A particle in a convex hexagon

The vertices are A(0, 0), B(2, 0), C(3, 1), D(3, 3), E(1, 3) and F(0, 2). Bound the lowest eigenvalue λ of the continuum −∇² with hard walls.

Bounds are rounded outwards (lower ones down, upper ones up), and mean energies are rounded up. Gaps and errors come from the printed bounds.

Each side has a linear function d that vanishes on it, and a point's distance from it is d/|∇d|.

side | function | length | value at (3/2, 3/2) | length/distance
AB | d₁ = y | 2 | 3/2 | 4/3
BC | d₂ = y + 2 − x | √2 | 2 | 1
CD | d₃ = 3 − x | 2 | 3/2 | 4/3
DE | d₄ = 3 − y | 2 | 3/2 | 4/3
EF | d₅ = x + 2 − y | √2 | 2 | 1
FA | d₆ = x | 2 | 3/2 | 4/3

The area is S = 8, the perimeter P = 10.828, and the last column adds up to Q = 7.3333. As d₂ + d₅ = 4, the inradius is R ≤ 4/(√2 + √2) ≤ 1.415. With j = 2.4048255… the first zero of J₀, the classical inequalities for convex regions give:

name | inequality | bound
Hersch | λ ≥ (π/2R)² | 1.232
Makai | λ ≥ (πP/4S)² | 1.130
Faber–Krahn | λ ≥ πj²/S | 2.271
Pólya–Szegő | λ ≤ j²Q/2S | 2.651
Pólya | λ ≤ (πP/2S)² | 4.521

Next, |∇ψ|² = (∂yψ)² + (∂xψ)². The longest chords in these directions are 3×(0, 1) (between E and (1, 0)) and 3×(1, 0) (between F and (3, 2)). On a chord t×v, the squared derivative along v costs at least π²/t², so λ ≥ π²(1/9 + 1/9) ≥ 2.193.

Barta's bound is the infimum of −∇²φ/φ for a positive φ. With φ = d₁^0.9 d₂^0.1 d₃^0.9 d₄^0.9 d₅^0.1 d₆^0.9 that ratio is

0.09/d₁² + 0.18/d₂² + 0.09/d₃² + 0.09/d₄² + 0.18/d₅² + 0.09/d₆² − 0.18/(d₁d₂) + 1.62/(d₁d₄) + 0.18/(d₁d₅) − 0.18/(d₂d₃) + 0.18/(d₂d₄) + 0.04/(d₂d₅) + 0.18/(d₂d₆) + 0.18/(d₃d₅) + 1.62/(d₃d₆) − 0.18/(d₄d₅) − 0.18/(d₅d₆).

Exact Bernstein coefficients on 6 triangles show it to be at least 1.69. At (1.5, 1.5), where d = (1.5, 2, 1.5, 1.5, 2, 1.5), it is 1.700. This bound is below Faber–Krahn's.

Crouzeix–Raviart elements prove λ₂ ≥ 5.46, so Temple's bound is mean − variance/(5.46 − mean). The trial states are d₁d₂d₃d₄d₅d₆ times a polynomial. The mean energy and variance below belong to the polynomial that is best for Temple, and Rayleigh's upper bound has its own.

degree | terms | mean | variance | Temple | Rayleigh | gap/Rayleigh | time
0 | 1 | 2.519 | 2.42 | 1.696 | 2.519 | 33% | 7 ms
1 | 3 | 2.519 | 2.42 | 1.696 | 2.519 | 33% | 9 ms
2 | 6 | 2.436 | 1.89 | 1.811 | 2.420 | 25% | 10 ms
4 | 15 | 2.426 | 1.223 | 2.022 | 2.405 | 16% | 20 ms
6 | 28 | 2.415 | 0.905 | 2.117 | 2.402 | 12% | 30 ms
8 | 45 | 2.410 | 0.729 | 2.170 | 2.3995 | 9.6% | 50 ms

Lehmann–Goerisch with 581 quintic finite-element functions gives 2.398265 ≤ λ ≤ 2.398273. Measured from the latter, Temple's error at degree 8 is about 190 times Rayleigh's. At F, with 135.0°, ψ grows as r^1.33, but these polynomials as r².